Two strictly correlated electrons in an exponential cloud with a Gaussian core

In continuous three-dimensional space, two electrons have a density ρ that is the sum of a part ∝ exp(−r²), holding 0.8, and a part ∝ exp(−0.4r), holding 1.2. Pairs at distance d repel with w = 1/d. V is the least mean repulsion of any plan, a joint distribution of the two positions with density ρ.

Bounds on the repulsion are rounded outwards (lower ones down, upper ones up). Gaps come from the printed numbers.

The distance is at most r₁ + r₂, with equality on opposite sides of the centre. Its mean is therefore at most ∫rρ ≈ 0.8·1.128 + 1.2·7.5 ≈ 9.902, and as w is falling and convex, V ≥ w(∫rρ) ≥ 0.100. Placing the second electron at −r₁ gives V ≤ ∫ρ/(4r) ≤ 0.286. Convexity also makes it best to match small radii with large ones, since swapping partners brings two distances closer together whenever one pair has both larger radii. With N(r) the mean number within r, the optimal plan has N(r₁) = t and N(r₂) = 2 − t, for t uniform in (0, 1). The two radii meet at r = 3.50.

To bound its energy, cut t into K equal slices. Since w is convex, a pair's mean repulsion in a slice is at least w at its mean distance (Jensen), and at most the chord of w there, drawn across all distances that the positions' ranges allow (w at the least, if they are unbounded). For K = 5, with the chords from unrounded radii:
t | inner radius | outer radius | mean distance | repulsion ≥ | ≤
0 to 0.2 | 0 to 0.771 | 11.4 to ∞ | 0.5547 + 14.93 | 0.0645 | 0.0877
0.2 to 0.4 | 0.771 to 1.07 | 8.58 to 11.4 | 0.92341 + 9.8642 | 0.0926 | 0.0947
0.4 to 0.6 | 1.07 to 1.39 | 6.69 to 8.58 | 1.223 + 7.593 | 0.1134 | 0.1153
0.6 to 0.8 | 1.39 to 1.91 | 5.09 to 6.69 | 1.61 + 5.88 | 0.1335 | 0.1363
0.8 to 1 | 1.91 to 3.50 | 3.50 to 5.09 | 2.622 + 4.311 | 0.1442 | 0.1521

Averaging over the slices, with the last upper bound standing for V in gap/V:
K | V ≥ | V ≤ | gap/V | time
1 | 0.100 | 0.286 | 169% | <0.01 s
2 | 0.107 | 0.146 | 35% | <0.01 s
5 | 0.10964 | 0.11722 | 6.9% | 0.01 s
20 | 0.11025 | 0.11102 | 0.70% | 0.04 s
100 | 0.110317 | 0.110390 | 0.066% | 0.2 s
500 | 0.1103234 | 0.1103320 | 0.0078% | 0.9 s

The dual certificate is the Kantorovich potential u, with u′(r) = w′(r + f), where f is the partner's radius, and u(∞) = 0. Then u(r₁) + u(r₂) − w(d) is greatest on the plan, where it equals 0.247, so V = ∫ρu − 0.247. Uncertified values:
r | N(r) | f | w(r + f) | u(r) | u(f)
0.26 | 0.010 | 21.5 | 0.046 | 0.246 | 0.046
0.45 | 0.050 | 16.4 | 0.059 | 0.246 | 0.060
0.68 | 0.148 | 12.5 | 0.076 | 0.245 | 0.078
0.92 | 0.297 | 9.85 | 0.093 | 0.243 | 0.097
1.1 | 0.420 | 8.36 | 0.106 | 0.241 | 0.111
1.4 | 0.607 | 6.63 | 0.125 | 0.237 | 0.134
1.7 | 0.740 | 5.56 | 0.138 | 0.232 | 0.152
2.6 | 0.902 | 4.30 | 0.145 | 0.213 | 0.178
3.9 | 1.048 | 3.08 | 0.143 | 0.187 | 0.203
5.9 | 1.304 | 1.59 | 0.134 | 0.146 | 0.234
8.6 | 1.601 | 1.07 | 0.103 | 0.108 | 0.241
12 | 1.829 | 0.722 | 0.079 | 0.081 | 0.244